The mixture A₃B₂ in a two-dimensional trap, with Coulomb forces

Three bosons A of mass 2 and two bosons B of mass 1 move in ℝ², each with p²/2m + ½mx² (ħ = ω = 1). A pair at distance r has V = 1/r for AA, V = 1/r for AB and V = 1/r for BB. E is the ground-state energy.

Bounds, including those on the pairs' levels, are rounded outwards (lower ones down, upper ones up). The gap and its percentage come from the printed numbers.

The total mass is 6 + 2 = 8. Post's identity makes H − 1 a sum of pair terms ½wp² + ½kr² + V, with k = mm′/8 and w = (m + m′)²/(8mm′). Bazley's projection certifies their levels.
pair | number | k | w | √(wk) | first order | level ≥
AA | 3 | 1/2 | 1/2 | 0.5000 | 0.5000 + 1.7725 | 1.6104
AB | 6 | 1/4 | 9/16 | 0.3750 | 0.3750 + 1.4472 | 1.2606
BB | 1 | 1/8 | 1/2 | 0.2500 | 0.2500 + 1.2533 | 0.9618
So E ≥ 1 + 3 × 1.6104 + 6 × 1.2606 + 0.9618 = 14.3566.

The internal kinetic energy of A₃ and B₂ can be reshared, since any normalized mix of pᵢ − P/N, pⱼ − P′/N′ and two species' relative momentum is conjugate to r, with P and P′ their total momenta. A share s from N bosons of total mass M gives like pairs w = 4s/M, and n unlike pairs √w = Σ√(s(N − 1)²/Mn) + √((M + M′)²/8MM′n). A gives 0.75 (was 3/4) to AA and 0.25 (was 1/4) to AB; B gives 0.74 (was 3/4) to AB and 0.26 (was 1/4) to BB (0.33 s to optimize).
pair | w, rounded down | √(wk) | first order | level ≥
AA | 0.75 × 2/3 ≥ 0.50000 | 0.5000 | 0.5000 + 1.7725 | 1.6104
AB | [√(0.25 × 1/9) + √(0.74 × 1/12) + √(1/9)]² ≥ 0.55999 | 0.3742 | 0.3742 + 1.4488 | 1.2600
BB | 0.26 × 2 ≥ 0.52000 | 0.2550 | 0.2550 + 1.2411 | 0.9659
Now E ≥ 1 + 3 × 1.6104 + 6 × 1.2600 + 0.9659 = 14.3571.

From above take exp(−½Σar²), with a = 0.19 for AA, 0.095 for AB and 0.026 for BB. A pair has ⟨r²⟩ = R and ⟨1/r⟩ = √(π/R), where R is its resistance in a network of conductances a. Modes within A have stiffness 3 × 0.19 + 2 × 0.095 = 0.76 and within B have stiffness 3 × 0.095 + 2 × 0.026 = 0.337. Energies are rounded up.
pair | R | (1/2)a(1/m + 1/m′) | (1/2)kR | ⟨V⟩ | all such pairs
AA | 2/0.76 ≈ 2.6316 | 0.0950 | 0.6579 | 1.0927 | 5.5368
AB | (2/3)/0.76 + (1/2)/0.337 + 1/0.5700 ≈ 4.1153 | 0.0713 | 0.5145 | 0.8738 | 8.7576
BB | 2/0.337 ≈ 5.935 | 0.0260 | 0.3710 | 0.7276 | 1.1246
With the centre of mass, E ≤ 16.4190.

So 14.3571 ≤ E ≤ 16.4190. The gap 2.0619 is 22% of the trial state's Σ|⟨V⟩| = 9.25, and resharing gained little. Gaussians of the unrounded widths overshoot the reshared levels by totals of 0.7056 for AA, 1.1780 for AB and 0.1765 for BB, leaving 0.0018 for the trial state's extra kinetic energy and rounding.

Scaling every V gives:
V for AB | A's share to AB | Post | reshared | upper
0.2/r | 0.25 | 7.622 | 7.621 | 7.806
4/r | 0.25 | 29.610 | 29.610 | 38.200